Two electrons in a box, in one dimension

Two electrons (ħ = m = 1) move in the continuum between hard walls at x = ±2. They have the softened Coulomb repulsion w(r) = 0.5/√(r² + 0.0625). E is the lowest singlet, and E′ the lowest triplet.

Bounds, including those on w, one-electron levels and Onsager's cost, are rounded outwards (lower ones down, upper ones up). Gaps come from the printed numbers.

The lowest one-electron levels are:
orbital | free wavenumber | energy | certified at least
1 | (1/4)π | 0.308 | 0.308
2 | (1/2)π | 1.234 | 1.233
3 | (3/4)π | 2.776 | 2.775
4 | π | 4.935 | 4.934
Dropping w gives E ≥ 2 × 0.308 = 0.616, and w ≥ w(4) ≥ 0.124 raises that to 0.740.

Onsager: w is positive definite, so the two electrons with countercharges 0.7 and 0.7 at −0.5 and 0.5 have energy ≥ 0, self-terms included. In place of their repulsion, v gains 0.7w(|x + 0.5|) + 0.7w(|x − 0.5|), at a cost of ½(2 + 0.7² + 0.7²)w(0) + 0.49w(1) ≤ 3.218. The new levels give E ≥ 2 × 1.531 − 3.218 = −0.156, worse than dropping w.

A preliminary trial state gives E ≤ 1.37. Bazley's inequality w ≥ P[P(w + c)⁻¹P]⁻¹P − c holds for any projection P and shift c > 0. If P keeps the orbital products with energy under the cutoff 1.37 + c, all others stay at or above 1.37, and a finite matrix gives the bound. For the orbitals (1,1) alone, ⟨w⟩ ≈ 0.841 would become 1/0.5849 − 1 ≈ 0.710 at c = 1. The cutoff 2.37 keeps (1,1) and (1,2), where 1/(w + 1) ≈ [[0.585, 0], [0, 0.540]]. From unrounded entries and orbital energies, H becomes [[1.3265, 0], [0, 2.3933]], which gives 1.326. The final trial state's main configurations in the first eight orbitals have these uncertified weights.
orbitals | energy | in that matrix's lowest state | in the final trial state
(1,1) | 2 × 0.308 = 0.616 | 1.0000 | 0.9603
(2,2) | 2 × 1.233 = 2.466 | left out | 0.0282
(1,3) | 0.308 + 2.775 = 3.083 | left out | 0.0097
(3,3) | 2 × 2.775 = 5.550 | left out | 0.0011
(2,4) | 1.233 + 4.934 = 6.167 | left out | 0.0005
all others | – | under 0.0005 | 0.0002

Rayleigh–Ritz gives upper bounds, and gaps are relative to w's effect, 0.753.
c | cutoff | states | lower | upper | gap | time
1 | 2.37 | 2 | 1.32 | 1.46 | 19% | 40 ms
3 | 4.37 | 5 | 1.359 | 1.381 | 2.9% | 40 ms
10 | 11.37 | 13 | 1.3683 | 1.3705 | 0.29% | 40 ms
30 | 31.37 | 39 | 1.36930 | 1.36947 | 0.023% | 50 ms
So 1.36930 ≤ E ≤ 1.36947. The trial state has ⟨w⟩ ≈ 0.666 and largest natural occupations 1.939, 0.057, 0.003, under 0.001.

The same method encloses the other state.
state | bound without w | main orbitals and weight | lower | upper | minus E
lowest triplet | 1.541 | (1,2), over 99% | 1.916080 | 1.916110 | [0.546610, 0.546810]

Other repulsions give:
w | E | E′ − E
0.05/√(r² + 0.0625) | [0.70003, 0.70004] | [0.88042, 0.88044]
0.125/√(r² + 0.0625) | [0.82151, 0.82154] | [0.81602, 0.81607]
0.25/√(r² + 0.0625) | [1.01511, 1.01518] | [0.71649, 0.71658]
0.75/√(r² + 0.0625) | [1.68195, 1.68220] | [0.41351, 0.41382]